Ten protons and eleven neutrons in the 0h11/2 shell with a Gaussian force: bounds on the lowest T = 1/2 level

Ten protons and eleven neutrons occupy one j = 11/2 orbit, a finite basis of 24 states. In MeV,
H = −2 n₀ − 1.72 n₁ − 1.35 n₂ − 1.03 n₃ − 0.81 n₄ − 0.67 n₅ − 0.58 n₆ − 0.54 n₇ − 0.51 n₈ − 0.56 n₉ − 0.54 n₁₀ − 1.26 n₁₁,
where n_J counts the pairs of angular momentum J = 0, …, 11 (isospin 1 for even J, 0 for odd). The pair energies come, scaled and rounded, from an attraction ∝ exp(−r²/μ²) that is the same in all partial waves, with μ = 1 in units of the oscillator length. Bound E, the lowest of the 36 levels with isospin T = 1/2 and any total spin I.

Bounds are rounded outwards (lower ones down, upper ones up), and the certificate's collected terms down. Gaps and percentages come from the printed numbers.

⟨H⟩ depends only on the mean n_J ≥ 0, so minimizing it under any conditions that every state obeys bounds E from below. There are 21·20/2 = 210 pairs, so E ≥ 210·(−2) = −420. Written as a sum over pairs, T² fixes Y = n₀ + n₂ + n₄ + n₆ + n₈ + n₁₀ at T(T + 1)/2 + 3·21·19/8 = 150. These sum rules give −403.20, at n₀ = 150 and n₁ = 60.

The square of the rank-k multipole operator (k = 1, …, 11) can't be negative. Recoupled into pairs, it is G_k = 21 + 2 Σ R_k(J) n_J ≥ 0, with R_k(J) = −12(−1)^J{11/2 11/2 J; 11/2 11/2 k} (a 6j symbol). The isovector one (k ≥ 1) is G′_k = 63 + 2 (Σ_(J even) − 3 Σ_(J odd)) R_k(J) n_J ≥ 0. The three holes form pairs too. In a channel of w = 2J + 1 (singlet) or 3(2J + 1) (triplet) states, reordering the operators counts h_J = n_J + w(1 − 2·21/24) ≥ 0 of them, so n₀ ≥ 9/4, n₁ ≥ 9/4, n₂ ≥ 45/4, n₃ ≥ 21/4, n₄ ≥ 81/4, n₅ ≥ 33/4, n₆ ≥ 117/4, n₇ ≥ 45/4, n₈ ≥ 153/4, n₉ ≥ 57/4, n₁₀ ≥ 189/4 and n₁₁ ≥ 69/4. The SO(5) quasi-spin Casimir gives n₀ = [(21 − v)(9 − v)/4 + t(t + 1) − 3/4]/12 at seniority v and reduced isospin t. State counting allows (v, t) = (1, 1/2) and (3, 1/2), with n₀ = 10/3 and 9/4, so n₀ ≤ 10/3.

Of these 35 inequalities the minimum violates 21. Each step imposes the violated one that raises the bound most. Only the closest runners-up are named, and bounds come from the unrounded minima.
1. G′₁₁ = 63 − (1352078 n₀ + 3432198 n₁ + 817190 n₂ + 1470942 n₃ + 245157 n₄ + 302841 n₅ + 33649 n₆ + 26565 n₇ + 1771 n₈ + 759 n₉ + 23 n₁₀ + 3 n₁₁)/676039 is −542 there. Imposing G′₁₁ ≥ 0 gives E ≥ −203.36, at n₀ ≈ 5.25, n₄ ≈ 144.75 and n₁₁ = 60. In its place, G₃ (which was −379) would give −260.66, G₁₁ (which was −177) would give −274.23 and G₅ (which was −349) would give −289.46.
2. G₁₁ = 21 − (1352078 n₀ − 1144066 n₁ + 817190 n₂ − 490314 n₃ + 245157 n₄ − 100947 n₅ + 33649 n₆ − 8855 n₇ + 1771 n₈ − 253 n₉ + 23 n₁₀ − n₁₁)/676039 is −42.0 there. Imposing G₁₁ ≥ 0 gives E ≥ −183.13, at n₁ ≈ 6.20, n₄ ≈ 76.82, n₆ ≈ 73.18 and n₁₁ ≈ 53.80. In its place, G′₁ (which was −461) would give −185.04, n₉ ≥ 57/4 would give −193.37 and n₃ ≥ 21/4 would give −193.83.
3. G′₂ = 63 + (10010 n₀ − 27510 n₁ + 7562 n₂ − 15990 n₃ + 2690 n₄ + 210 n₅ − 2590 n₆ + 13314 n₇ − 5110 n₈ + 12090 n₉ − 550 n₁₀ − 18150 n₁₁)/5005 is −163 there. Imposing G′₂ ≥ 0 gives E ≥ −168.39, at n₁ ≈ 6.05, n₄ ≈ 86.86, n₇ ≈ 20.07, n₁₀ ≈ 63.14 and n₁₁ ≈ 33.88. In its place, n₉ ≥ 57/4 would give −173.15.
4. G′₄ = 63 + (6006 n₀ − 12978 n₁ + 1614 n₂ + 3174 n₃ − 2593 n₄ + 7035 n₅ − 525 n₆ − 4977 n₇ + 2373 n₈ − 999 n₉ − 2871 n₁₀ − 3267 n₁₁)/3003 is −169 there. Imposing G′₄ ≥ 0 gives E ≥ −159.90, at n₁ ≈ 2.97, n₄ ≈ 83.00, n₅ ≈ 36.63, n₆ ≈ 28.12, n₁₀ ≈ 38.88 and n₁₁ ≈ 20.40. In its place, G₄ (which was −82) would give −162.62.
5. Imposing n₇ ≥ 45/4 gives E ≥ −158.66, at n₀ ≈ 1.78, n₁ ≈ 3.84, n₄ ≈ 65.72, n₅ ≈ 25.85, n₆ ≈ 82.50, n₇ = 45/4 and n₁₁ ≈ 19.06. In its place, n₈ ≥ 153/4 would give −158.91.
6. G′₉ = 63 − (646646 n₀ + 501942 n₁ − 260338 n₂ − 761634 n₃ + 35853 n₄ + 748125 n₅ + 250705 n₆ + 432537 n₇ + 53767 n₈ + 38919 n₉ + 1859 n₁₀ + 363 n₁₁)/323323 is −92.7 there. Imposing G′₉ ≥ 0 gives E ≥ −157.55, at n₁ ≈ 1.18, n₃ ≈ 7.29, n₄ ≈ 86.61, n₅ ≈ 20.58, n₇ = 45/4, n₈ ≈ 35.30, n₁₀ ≈ 28.09 and n₁₁ ≈ 19.70. In its place, n₂ ≥ 45/4 would give −157.91.
7. Imposing n₂ ≥ 45/4 gives E ≥ −157.09, at n₁ ≈ 2.48, n₂ = 45/4, n₃ ≈ 3.91, n₄ ≈ 49.13, n₅ ≈ 22.22, n₇ = 45/4, n₈ ≈ 31.01, n₁₀ ≈ 58.61 and n₁₁ ≈ 20.14. In its place, n₉ ≥ 57/4 would give −157.09.
8. Imposing n₉ ≥ 57/4 gives E ≥ −156.61, at n₁ ≈ 5.35, n₂ = 45/4, n₄ ≈ 46.76, n₅ ≈ 8.70, n₆ ≈ 16.10, n₇ = 45/4, n₈ ≈ 54.44, n₉ = 57/4, n₁₀ ≈ 21.45 and n₁₁ ≈ 20.46. In its place, G₄ (which was −49) would give −156.80.
9. Imposing n₃ ≥ 21/4 gives E ≥ −156.53, at n₁ ≈ 3.30, n₂ = 45/4, n₃ = 21/4, n₄ ≈ 42.54, n₅ ≈ 6.41, n₆ ≈ 47.87, n₇ = 45/4, n₈ ≈ 34.71, n₉ = 57/4, n₁₀ ≈ 13.63 and n₁₁ ≈ 19.54. In its place, G′₁ (which was −64) would give −156.54.
10. Imposing n₅ ≥ 33/4 gives E ≥ −155.41, at n₁ ≈ 3.14, n₂ = 45/4, n₃ = 21/4, n₄ ≈ 43.23, n₅ = 33/4, n₆ ≈ 42.94, n₇ = 45/4, n₈ ≈ 32.96, n₉ = 57/4, n₁₀ ≈ 19.62 and n₁₁ ≈ 17.86. In its place, G₉ (which was −9.5) would give −156.42.
11. Imposing n₈ ≥ 153/4 gives E ≥ −155.24, at n₁ ≈ 3.14, n₂ = 45/4, n₃ = 21/4, n₄ ≈ 43.35, n₅ = 33/4, n₆ ≈ 41.82, n₇ = 45/4, n₈ = 153/4, n₉ = 57/4, n₁₀ ≈ 15.34 and n₁₁ ≈ 17.86. In its place, G₉ (which was −4.2) would give −155.31.
12. G₁ = 21 − (286 n₀ + 278 n₁ + 262 n₂ + 238 n₃ + 206 n₄ + 166 n₅ + 118 n₆ + 62 n₇ − 2 n₈ − 74 n₉ − 154 n₁₀ − 242 n₁₁)/143 is −71.2 there. Imposing G₁ ≥ 0 gives E ≥ −155.07, at n₀ ≈ 3.44, n₁ ≈ 3.14, n₂ = 45/4, n₃ = 21/4, n₄ ≈ 27.36, n₅ = 33/4, n₆ ≈ 19.97, n₇ = 45/4, n₈ = 153/4, n₉ = 57/4, n₁₀ ≈ 49.72 and n₁₁ ≈ 17.86. In its place, n₁₀ ≥ 189/4 would give −155.09.
13. G₃ = 21 − (6006 n₀ + 4998 n₁ + 3198 n₂ + 1006 n₃ − 1058 n₄ − 2450 n₅ − 2730 n₆ − 1722 n₇ + 294 n₈ + 2358 n₉ + 2574 n₁₀ − 2178 n₁₁)/3003 is −8.5 there. Imposing G₃ ≥ 0 gives E ≥ −154.71, at n₀ ≈ 4.39, n₁ ≈ 3.09, n₂ ≈ 14.60, n₃ = 21/4, n₄ ≈ 8.11, n₅ = 33/4, n₆ ≈ 38.89, n₇ = 45/4, n₈ = 153/4, n₉ = 57/4, n₁₀ ≈ 45.76 and n₁₁ ≈ 17.91. In its place, n₀ ≤ 10/3 would give −155.06.
14. Imposing n₁₀ ≥ 189/4 gives E ≥ −154.11, at n₀ ≈ 4.99, n₁ ≈ 2.58, n₂ = 45/4, n₃ = 21/4, n₄ ≈ 14.29, n₅ = 33/4, n₆ ≈ 33.97, n₇ = 45/4, n₈ = 153/4, n₉ = 57/4, n₁₀ = 189/4 and n₁₁ ≈ 18.42. In its place, G₅ (which was −17) would give −154.17.
15. Imposing n₀ ≤ 10/3 gives E ≥ −153.84, at n₀ = 10/3, n₁ ≈ 2.41, n₂ = 45/4, n₃ = 21/4, n₄ ≈ 23.70, n₅ = 33/4, n₆ ≈ 26.21, n₇ = 45/4, n₈ = 153/4, n₉ = 57/4, n₁₀ = 189/4 and n₁₁ ≈ 18.59. In its place, G₅ (which was −11) would give −153.94.
16. Imposing n₆ ≥ 117/4 gives E ≥ −153.78, at n₀ = 10/3, n₁ ≈ 2.43, n₂ ≈ 12.41, n₃ = 21/4, n₄ ≈ 19.51, n₅ = 33/4, n₆ = 117/4, n₇ = 45/4, n₈ = 153/4, n₉ = 57/4, n₁₀ = 189/4 and n₁₁ ≈ 18.57. In its place, G′₁ (which was −1.5) would give −153.78.
17. Imposing n₄ ≥ 81/4 gives E ≥ −153.58, at n₀ = 10/3, n₁ ≈ 2.87, n₂ = 35/3, n₃ = 21/4, n₄ = 81/4, n₅ = 33/4, n₆ = 117/4, n₇ = 45/4, n₈ = 153/4, n₉ = 57/4, n₁₀ = 189/4 and n₁₁ ≈ 18.13.
Now all 35 hold, and G′₁₁, G₁₁, G′₂, G′₄, G′₉, n₂ ≥ 45/4 and G₁ are no longer tight. For a certificate, subtract the conditions with rounded multipliers, collect terms, and give all 210 pairs the lowest coefficient:
H ≥ H − 0.74923 h₇ − 0.99077 h₉ − 0.4341 h₃ − 0.57256 h₅ − 0.65385 h₈ − 0.1925 G₃ − 0.77 h₁₀ − 0.47 (10/3 − n₀) − 0.39 h₆ − 0.26718 h₄ − 0.25462 (Y − 150)
≥ 140.34394 − 1.39962 n₀ − 1.39962 n₁ − 1.39962 n₂ − 1.39962 n₃ − 1.39963 n₄ − 1.39962 n₅ − 1.39962 n₆ − 1.39962 n₇ − 1.39963 n₈ − 1.39962 n₉ − 1.39962 n₁₀ − 1.39962 n₁₁
≥ 140.34394 − 210·1.39963 ≥ −153.58.
Leaving out one group at a time, the linear program falls to −156.03 without the hole pairs, to −153.87 without the odd-rank G_k and to −153.66 without seniority, and can spare the G′_k or the even-rank G_k.

Trial states in this sector bound E from above. The one of seniority 1, with n_J ≈ 3.33, 2.31, 11.28, 5.38, 20.31, 8.46, 29.33, 11.54, 38.36, 14.62, 47.38, 17.69, gives E ≤ −152.40. The best T = 1/2 vector in 51 determinants (60 ms), with n_J ≈ 2.90, 2.59, 11.92, 5.37, 20.40, 8.28, 29.28, 11.26, 38.25, 14.28, 47.25, 18.22, gives E ≤ −152.98. The best vector's excess of 0.60 MeV over −153.58 comes from the certificate's terms (multiplier times value in the unrounded state), led by 0.1925·1.18 for G₃ (38%), 0.47·0.436 for (10/3 − n₀) (34%), 0.4341·0.121 for h₃ (9%), 0.26718·0.154 for h₄ (7%) and 0.99077·0.0271 for h₉ (4%).

For O of the form a†a†a† (T1) or a†a†a (T2), the three-body terms of O†O + OO† ≥ 0 cancel, which leaves 61 matrix conditions on the n_J, of size ≤ 12. Step 17 violates seven, above all T2 at rank 5/2 and isospin 1/2. With all 61, a minimum (uncertified) has n_J ≈ 3.33, 2.78, 11.67, 5.25, 20.25, 8.25, 29.25, 11.25, 38.25, 14.25, 47.25, 18.22.
conditions | E ≥ | gap | time
sum rules | −403.20 | 12387% | <1 ms
linear program | −153.58 | 30% | 9 ms
+ T1 | −153.58 | 30% | 40 ms
+ T2 | −153.54 | 28% | 0.1 s
Gaps to the upper bound are shares of the 2.02 MeV of binding below −150.96, the mean energy of all T = 1/2 states. So −153.54 ≤ E ≤ −152.98 MeV, with the lower bound from the T2 row, whose own certificate isn't printed.

Adding ⟨H⟩ ≤ −152.98 and extremizing each n_J encloses its mean in the true lowest state.
J | linear program | + T1, T2
0 | 2.31 to 3.34 | 2.31 to 3.34
1 | 2.25 to 3.37 | 2.25 to 3.27
2 | 11.25 to 12.69 | 11.25 to 12.69
3 | 5.25 to 6.15 | 5.25 to 6.11
4 | 20.25 to 21.06 | 20.25 to 21.02
5 | 8.25 to 8.93 | 8.25 to 8.92
6 | 29.25 to 29.95 | 29.25 to 29.78
7 | 11.25 to 11.90 | 11.25 to 11.85
8 | 38.25 to 38.96 | 38.25 to 38.79
9 | 14.25 to 14.86 | 14.25 to 14.81
10 | 47.25 to 47.89 | 47.25 to 47.76
11 | 17.60 to 18.72 | 17.64 to 18.59